A conformal image of the disc, of degree 13 and with twofold symmetry

The region is the image of |z| < 1 under f = z + z³/3 + z⁵/10 + z⁷/14 + z⁹/18 + z¹¹/22 + z¹³/52. Bound the lowest eigenvalue λ of the continuum −∇² with a hard wall.

Bounds are rounded outwards (lower ones down, upper ones up). Gaps and percentages come from the printed bounds.

Here f′ = 1 + z² + z⁴/2 + z⁶/2 + z⁸/2 + z¹⁰/2 + z¹²/4. As (1 − z²)f′ = 1 − z⁴/2 − z¹²/4 − z¹⁴/4 has a positive real part, f is close-to-convex and so one-to-one (Kaplan). Pulled back to the disc, with z = r exp(iθ), the problem is −∇²ψ = λ|f′|²ψ. The area is π(1 + 1/3 + 1/20 + 1/28 + 1/36 + 1/44 + 1/208) ≤ 1.47437π, so with j = 2.4048255…, Faber–Krahn gives λ ≥ j²/1.47437 ≥ 3.922. The trial state 1 − r² gives λ ≤ 1/(1/6 + 1/60 + 1/840 + 1/2016 + 1/3960 + 1/6864 + 1/43680) ≤ 5.393. The torsion function solves −∇²w₁ = |f′|² term by term:

source | term of w₁ | ∫source×w₁/π
1 | (1 − r²)/4 | 0.150287
r⁴ | (1 − r⁶)/36 | 0.026635
r⁸/4 | (1 − r¹⁰)/400 | 0.002750
r¹²/4 | (1 − r¹⁴)/784 | 0.001503
r¹⁶/4 | (1 − r¹⁸)/1296 | 0.000948
r²⁰/4 | (1 − r²²)/1936 | 0.000653
r²⁴/16 | (1 − r²⁶)/10816 | 0.000119
2r² × cos 2θ | (r² − r⁴)/6 × cos 2θ | 0.018304
r⁶ × cos 2θ | (r² − r⁸)/60 × cos 2θ | 0.003808
r¹⁰/2 × cos 2θ | (r² − r¹²)/280 × cos 2θ | 0.001046
r¹⁴/2 × cos 2θ | (r² − r¹⁶)/504 × cos 2θ | 0.000662
r¹⁸/2 × cos 2θ | (r² − r²⁰)/792 × cos 2θ | 0.000458
r²²/4 × cos 2θ | (r² − r²⁴)/2288 × cos 2θ | 0.000168
r⁴ × cos 4θ | (r⁴ − r⁶)/20 × cos 4θ | 0.001548
r⁸ × cos 4θ | (r⁴ − r¹⁰)/84 × cos 4θ | 0.000864
r¹²/2 × cos 4θ | (r⁴ − r¹⁴)/360 × cos 4θ | 0.000276
r¹⁶/2 × cos 4θ | (r⁴ − r¹⁸)/616 × cos 4θ | 0.000192
r²⁰/4 × cos 4θ | (r⁴ − r²²)/1872 × cos 4θ | 0.000071
r⁶ × cos 6θ | (r⁶ − r⁸)/28 × cos 6θ | 0.000609
r¹⁰ × cos 6θ | (r⁶ − r¹²)/108 × cos 6θ | 0.000389
r¹⁴/2 × cos 6θ | (r⁶ − r¹⁶)/440 × cos 6θ | 0.000135
r¹⁸/4 × cos 6θ | (r⁶ − r²⁰)/1456 × cos 6θ | 0.000050
r⁸ × cos 8θ | (r⁸ − r¹⁰)/36 × cos 8θ | 0.000279
r¹² × cos 8θ | (r⁸ − r¹⁴)/132 × cos 8θ | 0.000193
r¹⁶/4 × cos 8θ | (r⁸ − r¹⁸)/1040 × cos 8θ | 0.000035
r¹⁰ × cos 10θ | (r¹⁰ − r¹²)/44 × cos 10θ | 0.000117
r¹⁴/2 × cos 10θ | (r¹⁰ − r¹⁶)/312 × cos 10θ | 0.000043
r¹²/2 × cos 12θ | (r¹² − r¹⁴)/104 × cos 12θ | 0.000013

The last column adds up to m₁ ≤ 0.21216. The disc with the same torsional rigidity πm₁ has a lower level (Kohler-Jobin), so λ ≥ j²/√(8m₁) ≥ 4.4390. Iterate −∇²wₙ₊₁ = |f′|²wₙ exactly, with mₙ = ∫|f′|²wₙ/π and m₀ = area/π. Then wₙ has the energy m₂ₙ₋₁/m₂ₙ, an upper bound, and the variance m₂ₙ₋₂/m₂ₙ − (m₂ₙ₋₁/m₂ₙ)². From below, Payne–Rayner's (∫ψ)² ≥ (4π/λ)∫ψ² gives λ²ⁿ⁺¹ ≥ 4/m₂ₙ, and Temple can use λ₂ ≥ 7.84, twice Faber–Krahn's bound (Krahn–Szegő).

n | m₂ₙ₋₁ | m₂ₙ | variance | Payne–Rayner | Temple | upper | Temple's gap/upper | time so far
1 | 0.2121524 | 0.04059281 | 9.006 | 4.6188 | 1.780 | 5.227 | 66% | 9 ms
2 | 0.008045090 | 0.001607248 | 0.201 | 4.7774 | 4.934 | 5.0056 | 1.4% | 60 ms
3 | 0.0003218522 | 6.450134×10⁻⁵ | 0.0194 | 4.8377 | 4.9830 | 4.9899 | 0.14% | 0.2 s

The best mixtures of the first two, three and four iterates put λ in [4.952, 4.995], [4.98681, 4.98779] and [4.987736, 4.987740]. Against the last upper bound, Faber–Krahn is 21% too low, and Kohler-Jobin 11%.